Critical couplings of the tail 1/r³ outside a hard core, from Birman–Schwinger traces

In the continuum in three dimensions, H = −∇² − g v(r) (ħ = 1, mass ½), with v(r) = 1/r³ outside a hard core at r = 1, where the wavefunction vanishes. Bound states with ℓ = 0 appear at couplings g₁ < g₂ < …. Bound the first two from the sums Tₙ = Σⱼ gⱼ⁻ⁿ, then repeat for ℓ = 1 and for ℓ = 2.

Bounds are rounded outwards (lower ones down, upper ones up). Percentages come from the printed numbers.

At zero energy the decaying radial function is f/r, with f″ = −g v f and f(∞) = 1. It fits the core when the Jost function D(g) = f(1) vanishes. In f = Σ(−g)ⁿfₙ, with f₀ = 1, the step from v fₙ to fₙ₊₁ turns r^(−p) into r^(2−p)/((p − 2)(p − 1)). With D = Σ(−g)ⁿdₙ:

v f₀ = 1/r³
f₁ = 1/(2r)
d₁ = 1/2 = 0.5
v f₁ = 1/(2r⁴)
f₂ = 1/(12r²)
d₂ = 1/12 ≈ 0.08333333
v f₂ = 1/(12r⁵)
f₃ = 1/(144r³)
d₃ = 1/144 ≈ 0.006944444
v f₃ = 1/(144r⁶)
f₄ = 1/(2880r⁴)
d₄ = 1/2880 ≈ 0.0003472222
d₅ = 1/86400, d₆ = 1/3628800

Decimals are shown rounded, and later steps use unrounded values. D is the determinant Π(1 − g/gⱼ) of a positive kernel, so T₁ = d₁, T₂ = d₁T₁ − 2d₂, and so on by Newton's identities:

T₂ = 1/4 − 1/6 = 1/12 ≈ 0.08333333
T₃ = 1/24 − 1/24 + 1/48 = 1/48 ≈ 0.02083333
T₄ = 1/96 − 1/144 + 1/288 − 1/720 = 1/180 ≈ 0.005555556
T₅ ≈ 0.001504630, T₆ ≈ 0.0004092262

Positivity means Tₙ^(−1/n) < g₁ < Tₙ₋₁/Tₙ. By Bonferroni's inequalities, the first zero of D cut off at order n is a lower bound for odd n and an upper one for even n. A validated node count gives 3.670492 < g₁ < 3.670493, and brackets give each printed bound's relative error, from the middle of that interval.

n | Tₙ^(−1/n) | Tₙ₋₁/Tₙ | zero at order n
1 | 2.00 (46%) | none | 2.00 (46%)
2 | 3.46 (5.7%) | 6.00 (63%) | none
3 | 3.634 (0.99%) | 4.00 (9.0%) | 3.34 (9.0%)
4 | 3.6628 (0.21%) | 3.750 (2.2%) | 3.743 (2.0%)
5 | 3.6687 (0.049%) | 3.693 (0.61%) | 3.6647 (0.16%)
6 | 3.67005 (0.012%) | 3.6768 (0.17%) | 3.67088 (0.011%)

Four traces also define a 2×2 Ritz problem, (T₁ − gT₂)(T₃ − gT₄) = (T₂ − gT₃)², or g² − 36g + 120 = 0. Its roots G₁ ≈ 3.71714 and G₂ ≈ 32.283 give g₁ ≤ 3.718, 1.7 times closer than T₃/T₄, and g₂ ≤ 32.3. Taking G₂⁻⁴ ≈ 9.21×10⁻⁷ out of T₄ raises that trace's bound from 3.66284 to g₁ ≥ 3.66299, which removes 2.0% of its error. Taking G₁⁻² ≈ 0.072374 out of T₂ gives g₂ ≥ 9.5, which is 23% below the node count's g₂ ≈ 12.305.

For ℓ = 1, the divisor is (p − 2)(p + 1):
v f₀ = 1/r³
f₁ = 1/(4r)
d₁ = 1/4 = 0.25
v f₁ = 1/(4r⁴)
f₂ = 1/(40r²)
d₂ = 1/40 = 0.025
v f₂ = 1/(40r⁵)
f₃ = 1/(720r³)
d₃ = 1/720 ≈ 0.001388889
v f₃ = 1/(720r⁶)
f₄ = 1/(20160r⁴)
d₄ = 1/20160 ≈ 0.00004960317
T₂ = 1/16 − 1/20 = 1/80 = 0.0125
T₃ = 1/320 − 1/160 + 1/240 = 1/960 ≈ 0.001041667
T₄ = 1/3840 − 1/3200 + 1/2880 − 1/5040 = 13/134400 ≈ 0.00009672619
Then g² − 90g + 840 = 0, so 10.084 ≤ g₁ ≤ 10.58 and, from T₃, 17.2 ≤ g₂ ≤ 79.5.

For ℓ = 2, the divisor is (p − 2)(p + 3):
v f₀ = 1/r³
f₁ = 1/(6r)
d₁ = 1/6 ≈ 0.1666667
v f₁ = 1/(6r⁴)
f₂ = 1/(84r²)
d₂ = 1/84 ≈ 0.01190476
v f₂ = 1/(84r⁵)
f₃ = 1/(2016r³)
d₃ = 1/2016 ≈ 0.0004960317
v f₃ = 1/(2016r⁶)
f₄ = 1/(72576r⁴)
d₄ = 1/72576 ≈ 0.00001377866
T₂ = 1/36 − 1/42 = 1/252 ≈ 0.003968254
T₃ = 1/1512 − 1/504 + 1/672 = 1/6048 ≈ 0.0001653439
T₄ = 1/36288 − 1/21168 + 1/12096 − 1/18144 = 1/127008 ≈ 7.873520×10⁻⁶
Then g² − 168g + 3024 = 0, so 18.87 ≤ g₁ ≤ 20.6 and, from T₃, 27.2 ≤ g₂ ≤ 148.

In these two cases node counts give g₁ ≈ 10.177 and 19.235, and g₂ ≈ 23.819 and 38.060, so g₂/g₁ goes from 3.35 to 2.34 and 1.98. Bargmann's 1/T₁ now falls short of g₁ by 61% and 69%, and T₂^(−1/2) by 12% and 17%. These intervals don't order the second ℓ = 0 level and the first ℓ = 2 level, which the node count puts at g ≈ 12.305 and 19.235.